Error bounds on the spatial extent of 1,2,3-triazine

1,2,3-Triazine, C₃H₃N₃, is the planar ring N–N–N–CH–CH–CH, numbered 1 to 6 in that order. The ring atoms lie on a circle in the yz plane, with z pointing from its centre to N2 and numbers increasing from +z towards +y, and outside bonds are radial. Its bonds, and their symmetric copies, are N1–N2 = 1.32, N3–C4 = 1.33, C4–C5 = 1.39 and C–H = 1.09 Å. Ĥ is the Coulomb Hamiltonian of 6 π electrons (36 more are frozen) in 6 orbitals: π₁² π₂² π₃² of Hartree–Fock (RHF) in cc-pVDZ, and the 3 virtual π combinations closest to the STO-3G space. Its rounded integrals define a finite-basis problem, not the continuum one. Energies are in mEh, with totals counted from E(RHF) = −278.631 Eh. The Fock levels are π₁ −613 (27% on N2), π₂ −435 (30% each on N1 and N3), π₃ −414 (41% on C5), π₄ 152 (38% on N2), π₅ 172 (30% each on C4 and C6) and π₆ 396 (22% on C5). Percentages are uncertified weights of orbitals on atoms and, below, of vectors in excitations i → a of the RHF determinant (only the largest are listed).

ψ is the lowest of 95 ¹A₁ states (in C₂v), and A is the spatial extent, Σr² over the 6 active electrons, about the centre of nuclear charge (in a₀²). Operators are projected on these states. Atomic orbitals are the valence STO-3G functions, projected on the active orbitals and Löwdin-orthogonalized. Enclose ⟨A⟩ in ψ from the means E, a and standard deviations σ, Δ of Ĥ, A in trial states φ: configuration interaction truncated by excitation rank. A sharp floor under the second level may be used. Bounds are rounded outwards. Widths are taken from the printed bounds; other table entries, intermediate steps and diagnostics use unrounded values.

As an exception, ratios quoted in the text come from the printed numbers. Bounds on sin θ and the margin after ± are rounded up, and the worst-case cos θ down.

The one-electron matrix of A has the rounded eigenvalues 8.645, 8.873, 8.894, 9.073, 9.596, 9.786. Filling the unrounded ones from either end with 3 pairs gives A₋ = 52.82 ≤ A ≤ A₊ = 56.91. Shell by shell, RHF gives 2×8.713 (π₁) + 2×9.473 (π₂) + 2×9.750 (π₃) ≈ 55.87. The determinant's Δ² = 2×0.272² (π₂ → π₅) + 2×0.113² (π₁ → π₆) + 2×0.0400² (π₃ → π₄) + … ≈ 0.422², and its σ² = 253² is 17% π₂ π₃ → π₄ π₅, 12% π₁ π₂ → π₅ π₆ and 12% π₂² → π₅². The second ¹A₁ level (30% π₃ → π₄), rounded down, is β = 263. A verified Cholesky factorization of Ĥ − β plus a rank-one term proves that only ψ lies below it (this step needs the whole matrix, and is not timed below).

Write ψ = φ cos θ + χ sin θ, with χ ⊥ φ. Any admixture of levels above β adds to the spread of φ's energy, so (Temple, Eckart) tan θ ≤ σ/(β − E), which for CISD is 88.32/(263 + 77.2): at worst, sin θ = 0.2513 and cos θ = 0.9679. If B ⪰ 0 has mean b in φ, Cauchy–Schwarz gives ⟨B⟩ ≥ ⟨ψ|B|φ⟩²/b ≥ (b cos θ − Δ sin θ)²/b for a positive bracket (Weinhold). Here a = 55.800 and Δ = 0.4754. For B = A − 52.82 the bracket is 2.980×0.9679 − 0.4754×0.2513 = 2.765, so ⟨A⟩ ≥ 52.82 + 2.765²/2.980 ≈ 55.38. For B = 56.91 − A the bracket is 1.110×0.9679 − 0.4754×0.2513 = 0.955, so ⟨A⟩ ≤ 56.91 − 0.955²/1.110 ≈ 56.09. Without Δ, the bound a ± (A₊ − A₋) sin θ = 55.800 ± 1.03 is 2.9 times as wide.

The same steps for each trial state, with the milliseconds taken to find it, give:
φ | dimension | ms | E | σ | a | Δ | sin θ ≤ | lower | upper
RHF | 1 | <0.1 | 0.0 | 253 | 55.871 | 0.422 | 0.694 | 54.01 | 56.71
CISD | 31 | 0.2 | −77.2 | 88.3 | 55.800 | 0.475 | 0.252 | 55.38 | 56.09
CISDT | 64 | 0.2 | −78.4 | 81.1 | 55.799 | 0.476 | 0.232 | 55.42 | 56.07
CISDTQ | 89 | 0.4 | −82.8 | 11.6 | 55.785 | 0.490 | 0.0336 | 55.749 | 55.820
CISDTQ5 | 94 | 0.3 | −82.8 | 11.4 | 55.785 | 0.490 | 0.0330 | 55.750 | 55.819

The RHF value, 55.8713, is first excluded by CISDTQ, and CISDTQ5 proves that correlation in this space lowers ⟨A⟩ by 0.052 to 0.122 a₀². The width at CISDTQ5 is 80% of 0.0860, the distance from RHF's 55.8713 to the uncertified true 55.7853.

Diagonalization (uncertified) gives E₀ = −82.90 and ⟨A⟩ = 55.7853, and locates the slack. For some of the trial states, the table compares the bound on sin θ that an exact E₀ would allow with the true value, and then shows what the error χ is made of and how much it changes ⟨A⟩:
φ | E − E₀ | Eckart's √((E − E₀)/(β − E₀)) | true sin θ | χ | unsigned cosine of χ and (A − a)φ | linear term, sin 2θ ⟨χ, Aφ⟩ | ⟨A⟩ − a
CISD | 5.7 | 0.13 | 0.070 | 64% quadruples | 0.12 | −0.0081 | −0.015
CISDT | 4.5 | 0.12 | 0.059 | 89% quadruples | 0.15 | −0.0083 | −0.013
CISDTQ | 0.053 | 0.013 | 0.0047 | 92% 6-fold excitations | 0.030 | −0.00014 | −0.00018
CISDTQ5 | 0.051 | 0.013 | 0.0045 | 98% 6-fold excitations | 0.041 | −0.00018 | −0.00022

At CISDT, the bound on sin θ is 3.9 times the truth: it allows for an error only 346 above E₀, while the root-mean-square excitation is 1370. For CISDT, (A − a)φ is 50% singles and χ mainly quadruples, and taking the two as parallel overstates the linear term 6.7-fold.

With CISDTQ5's sin θ ≤ 0.0330, other observables are bounded too:
observable | range | RHF | a | Δ | lower | upper
C6–N1 π bond order, ½(u†v + v†u) summed over spin, for their atomic p_x orbitals u and v, averaged over its C₂v images | [−1, 1] | 0.665 | 0.628 | 0.313 | 0.606 | 0.650
dipole moment μ_z, Σqz over all charges q, about the centre of nuclear charge (in D) | [−29.2, 22.2] | −5.11 | −4.92 | 5.07 | −5.28 | −4.55